Barta bounds for the 4fφ level of NeLi¹²⁺ at R = 0.8

An electron in ℝ³ has H = −½Δ − 10/r_A − 3/r_B in atomic units, with A and B fixed 0.8 apart. With ξ = (r_A+r_B)/0.8 and η = (r_B−r_A)/0.8, 4fφ is ρ³e^(3iφ)f(ξ)g(η), in cylindrical ρ and φ, where f has no node and g has no node. We enclose its energy E without any integral.

Bounds are rounded outwards (lower ones down, upper ones up). Gaps come from the printed bounds.

The atomic ψ = ρ³e^(3iφ)exp(−(5/2)r_A) has Hψ/ψ = −25/8 − 3/r_B, which has no floor. With both cusps, ρ³e^(3iφ)exp(−(5/2)r_A − (3/4)r_B) has Hψ/ψ = −109/32 − (15/8)cos θ, where AB subtends θ at the electron, so −169/32 ≤ E ≤ −49/32.

For E = −(25/8)p², 2r_Ar_B(H−E) acts on fg as the sum of
X = −(ξ²−1)∂² − 8ξ∂ + p²(ξ²−1) − 10.4ξ and Y = −(1−η²)∂² + 8η∂ + p²(1−η²) − 5.6η.
X's lowest eigenvalue α and Y's lowest β grow with p and cancel at 4fφ, so α + β ≥ 0 at some p proves E ≥ −(25/8)p². By Barta's inequality they lie within the ranges of Xf/f and Yg/g for positive trial functions.

From below, take p = 1.264, t = (ξ−1)/(ξ+1) in [0,1), and f = (ξ+1)^(0.114) e^(−1.264ξ)h(t). Then Xf/f has the term (2.528×4.114 − 10.4)ξ ≥ 0.000192, and the rest is −0.7442 − 0.3550t − [t(1−t)²h″ + (4 − 6.828t − 2.228t²)h′]/h. Put h = exp(∫v dt) with v = 0.039. That makes the rest
−0.9002 − 0.0902t + 0.0899t² − 0.0015t³,
whose turning and end values are −0.9002 at t = 0, −0.9230 at 0.51 and −0.9020 at 1. Adding the ξ term's 0.000192, α ≥ −0.923.
Put g = exp(∫v dη) with v = 0.713 + 0.131η. Then Yg/g = 1.5977 − 5.6η − 1.5977η² − (1−η²)(0.6394 + 0.1868η + 0.0172η²) + 8η(0.713 + 0.131η)
= 0.9583 − 0.0828η + 0.0725η² + 0.1868η³ + 0.0172η⁴,
whose turning and end values are 0.9440 at η = −1, 0.9963 at −0.56, 0.9450 at 0.27 and 1.1520 at 1. So β ≥ 0.944, α + β ≥ 0.021, and E ≥ −(25/8)(1.264)² ≥ −4.993. Here and below, coefficients are shown rounded, but each step and value uses the exact ones.

From above, take p = 1.257, and f = (ξ+1)^(0.13) e^(−1.257ξ)h(t). Then Xf/f has the term (2.514×4.13 − 10.4)ξ ≤ −0.01718, and the rest is −0.8468 − 0.4069t − [t(1−t)²h″ + (4 − 6.768t − 2.26t²)h′]/h. Put h = exp(∫v dt) with v = 0.05. That makes the rest
−1.0468 − 0.071t + 0.118t² − 0.0025t³,
whose turning and end values are −1.0468 at t = 0, −1.0576 at 0.30 and −1.0023 at 1. Adding the ξ term's −0.01718, α ≤ −1.019.
Put g = exp(∫v dη) with v = 0.72 + 0.1η. Then Yg/g = 1.5800 − 5.6η − 1.5800η² − (1−η²)(0.6184 + 0.144η + 0.01η²) + 8η(0.72 + 0.1η)
= 0.9616 + 0.016η − 0.1716η² + 0.144η³ + 0.01η⁴,
whose turning and end values are 0.6400 at η = −1, 0.9620 at 0.05, 0.9405 at 0.70 and 0.9600 at 1. So β ≤ 0.963, α + β ≤ −0.056, and E ≤ −(25/8)(1.257)² ≤ −4.937.

At p = 1.264, α's floor −0.923 becomes −1.10 without the coefficient 0.039. At p = 1.264, β's floor 0.944 becomes −4.56 without the coefficient 0.713 and −0.11 without the coefficient 0.131. Without (ξ+1)^(0.114), Xf/f would fall like −0.288ξ and give no bound.

Tuning p and the polynomials in the two exponents, of the listed degrees in t and η, gives these bounds on E. It starts from a fit to the finite-difference results below. The slack is how far the floors lie under α and β at the true p.
degrees | lower | upper | gap/(−E) | slack under α, β | time
0, 0 | −8.14 | −3.49 | 93% | 0.2, 7 | 4 ms
0, 1 | −5.29 | −4.88 | 8.2% | 0.2, 1 | 30 ms
1, 2 | −4.987 | −4.971 | 0.32% | 0.001, 0.02 | 70 ms
1, 3 | −4.9817 | −4.9748 | 0.14% | 0.001, 0.0009 | 70 ms
2, 4 | −4.981072 | −4.981005 | 0.0013% | 9×10⁻⁵, 2×10⁻⁵ | 80 ms
3, 6 | −4.9810409 | −4.9810396 | 2.6×10⁻⁵% | <10⁻⁶, <10⁻⁶ | 0.1 s

Finite differences, uncertified, give E ≈ −4.98104 and α = −β ≈ −0.9606. At degree 2, the best Yg/g touches its floor at −1.00 (weight 0.08) and 0.27 (weight 0.92), the weights being the Lagrange multipliers of the search for the highest floor. As a distribution these have ⟨η⟩ = 0.17 and ⟨η²⟩ = 0.15, against the true 0.16 and 0.13.